Temple and Lehmann bounds for a regularized Yukawa well in the s wave

In the continuum in three dimensions, H = −∇² + V(r) (ħ = 1, mass ½), with V(r) = −5(e^(−r) − e^(−3r))/r. Bound the lowest level E with ℓ = 0, using N-term polynomials in r times r e^(−r) or in r² times r e^(−0.35r²) as reduced radial functions. Errors are relative to the binding energy.

Bounds are rounded outwards (lower ones down, upper ones up). Errors and the gap come from the printed numbers.

Temple's bound, E ≥ ⟨H⟩ − σ²/(ρ − ⟨H⟩) with σ² = ⟨H²⟩ − ⟨H⟩², follows from (H − E)(H − ρ) ≥ 0. It needs a ρ above ⟨H⟩ and no higher than the rest of this sector's spectrum. Bargmann's limit on the number of levels, ∫ r max(−V, 0) dr ≈ 3.333, doesn't exclude a second one, but a validated node count does, so ρ = 0. For reference, node counting gives −0.4346845 < E < −0.4346844. The tables give the N-term Ritz upper bound, that state's variance and Temple bound, and Lehmann's lower bound. Brackets give errors from the middle of the node count's interval.

For u = r e^(−r), Hu/u = 2/r − 1 − 5e^(−r)/r + 5e^(−3r)/r. ⟨1/r⟩ = 1, ⟨e^(−r)/r⟩ = 4/9 ≈ 0.4444444 and ⟨e^(−3r)/r⟩ = 4/25 = 0.16, so ⟨H⟩ ≈ −0.422222. The square is 4/r² − 4/r + 1 − 20e^(−r)/r² + 10e^(−r)/r + 25e^(−2r)/r² + 20e^(−3r)/r² − 10e^(−3r)/r − 50e^(−4r)/r² + 25e^(−6r)/r², so ⟨H²⟩ ≈ 8.000 − 4.000 + 1.000 − 26.667 + 4.444 + 25.000 + 16.000 − 1.600 − 33.333 + 12.500 ≈ 1.344 and σ² ≈ 1.166. Temple subtracts 1.166/0.4222 ≈ 2.762.
With u normalized and ru added, the matrices of 1, H and H² are S ≈ [[1, 1.5], [1.5, 3]], H ≈ [[−0.422222, −0.661481], [−0.661481, −0.289481]] and G ≈ [[1.34444, −1.12009], [−1.12009, 3.63977]]. From the unrounded entries, Ritz's equation is λ² − 0.571062λ − 0.420443 ≈ 0. Lehmann's bound, the best Temple bound in the span, is the root below ρ of det(G − ρH − λ(H − ρS)), here λ² − 10.8071λ − 11.5398 ≈ 0.
N | Ritz | its σ² | its Temple bound | Lehmann
1 | −0.422 (2.9%) | 1.166 | −3.19 (634%) | −3.19 (634%)
2 | −0.422 (2.9%) | 1.006 | −2.81 (546%) | −0.980 (125%)
3 | −0.4241 (2.4%) | 0.821 | −2.36 (443%) | −0.880 (102%)
4 | −0.4296 (1.2%) | 0.4055 | −1.374 (216%) | −0.566 (30%)
6 | −0.43392 (0.18%) | 0.0602 | −0.573 (32%) | −0.449 (3.3%)
8 | −0.434617 (0.016%) | 0.00350 | −0.4427 (1.8%) | −0.43538 (0.16%)
At N = 8 (0.1 s), the Ritz state's innermost 1% of probability carries 79% of σ², and its outermost 1% carries 1%.

For u = r e^(−0.35r²), Hu/u = 2.1 − 0.49r² − 5e^(−r)/r + 5e^(−3r)/r. ⟨r²⟩ = 15/7 ≈ 2.1428571, ⟨e^(−r)/r⟩ ≈ 0.37519688 and ⟨e^(−3r)/r⟩ ≈ 0.10568537, so ⟨H⟩ ≈ −0.297558. The square is 4.41 − 2.058r² + 0.2401r⁴ − 21e^(−r)/r + 4.9r e^(−r) + 25e^(−2r)/r² + 21e^(−3r)/r − 4.9r e^(−3r) − 50e^(−4r)/r² + 25e^(−6r)/r², so ⟨H²⟩ ≈ 4.4100 − 4.4100 + 1.8375 − 7.8791 + 1.5733 + 13.2856 + 2.2194 − 0.1834 − 15.3482 + 5.3140 ≈ 0.8191 and σ² ≈ 0.7306. Temple subtracts 0.7306/0.2976 ≈ 2.455.
Adding r²u gives S ≈ [[1, 2.14286], [2.14286, 7.65306]], H ≈ [[−0.297558, −0.668308], [−0.668308, 2.9666]] and G ≈ [[0.819104, 1.46117], [1.46117, 13.591]]. From the unrounded entries, Ritz's equation is λ² − 1.16083λ − 0.434261 ≈ 0. Lehmann's is λ² + 0.254903λ − 6.76820 ≈ 0.
N | Ritz | its σ² | its Temple bound | Lehmann
1 | −0.297 (32%) | 0.731 | −2.76 (535%) | −2.76 (535%)
2 | −0.297 (32%) | 0.727 | −2.75 (533%) | −2.74 (530%)
3 | −0.4008 (7.8%) | 0.373 | −1.332 (206%) | −1.215 (180%)
4 | −0.401 (7.7%) | 0.360 | −1.299 (199%) | −1.194 (175%)
6 | −0.422 (2.9%) | 0.207 | −0.913 (110%) | −0.845 (94%)
8 | −0.4294 (1.2%) | 0.1297 | −0.732 (68%) | −0.692 (59%)
At N = 8 (2.2 s), the Ritz state's innermost 1% of probability carries 41% of σ², and its outermost 1% carries 3%.

With ρ = 0, the tables give at best −0.43538 ≤ E ≤ −0.434617, a gap of 0.18%.